Proving the ground-state spin of a seven-site cluster with 12 bonds as a site energy varies

The seven sites have one orbital each, and the 12 bonds are 1–2–…–7, 1–7, 2–5, 2–6, 3–7, 4–6 and 5–7. The Hamiltonian is H = −t Σ hᵢⱼ + Σ εᵢnᵢ + U Σ nᵢ↑nᵢ↓, where hᵢⱼ = Σσ (c†ᵢσ cⱼσ + h.c.) hops along a bond. Here t = 1 and U = 8, so energies are in units of t. The site energy εᵢ is 2 on site 3, and 0 elsewhere.

Let H(λ) be this Hamiltonian with the energy of site 3 raised by λ. E(S) is the finite model's lowest energy with seven electrons and total spin S. Which spin is lowest at each point of 3 ≤ λ ≤ 6?

Lower bounds are rounded down, intervals where the spin is proved are rounded inwards, and those that contain a crossing outwards. Percentages come from the printed intervals.

Values on a grid prove nothing in between, but each E is a minimum of functions linear in λ, and so is concave. It therefore lies above the chord through any two lower bounds, between their points, and below the straight line ⟨H(λ)⟩ of any one trial state, whose slope is that state's occupation of the shifted sites. The lower bounds below come from verified Cholesky factorizations (the numbers of multiplets are 784 for S = 1/2 and 392 for S = 3/2; 1.5 s in all), and the lines from the lowest state at each point, rounded upwards.

λ | E(1/2) ≥ | line above E(1/2) | E(3/2) ≥ | line above E(3/2) | other spins ≥
3 | 1.8347 | −0.7537 + 0.8629λ | 2.0840 | −0.2858 + 0.79λ | 2.5756
4.5 | 3.0140 | 0.0426 + 0.6604λ | 3.0309 | 1.1078 + 0.4274λ | 3.3957
4.6 | 3.0786 | 0.178 + 0.6306λ | 3.0723 | 1.225 + 0.4017λ | 3.4363
5 | 3.3019 | 0.9125 + 0.478λ | 3.2149 | 1.6376 + 0.3155λ | 3.5833
6 | 3.5899 | 2.6615 + 0.1548λ | 3.4574 | 2.3478 + 0.185λ | 3.8584

The lines above E(1/2) from λ = 3 and 4.5 meet at λ ≈ 3.93235, at a height of 2.6395. The nearest rival chord, under E(3/2), is at 2.6726 there and clears both ends too, so S = 1/2 on that whole interval. Between λ = 4.5 and 4.6, the chord under E(3/2) minus the line 0.0426 + 0.6604λ above E(1/2) goes from 0.0165 to −0.00814, which gives S = 1/2 from 4.5 up to 4.566. Between λ = 4.6 and 4.5, the chord under E(1/2) minus the line 1.225 + 0.4017λ above E(3/2) goes from 0.00578 to −0.01865, which gives S = 3/2 from 4.6 down to 4.577. The points were chosen one at a time, each near the middle of a long stretch that was still open. Using every interval's chords and the lines from its two ends, they decide this much:

point added | proved | share of the range left open
3 and 6 | S = 1/2 on (3, 3.61); S = 3/2 on (5.67, 6) | 69%
5 | S = 1/2 on (3, 3.83); S = 3/2 on (4.8, 6) | 32%
4.5 | S = 1/2 on (3, 4.55); S = 3/2 on (4.62, 6) | 2.3%
4.6 | S = 1/2 on (3, 4.57); S = 3/2 on (4.577, 6) | 0.23%

The doublet and the quartet cross somewhere in 4.570 ≤ λ ≤ 4.577. At λ = 4.6 their lines' slopes are 0.6306 and 0.4017, so raising λ favours the quartet.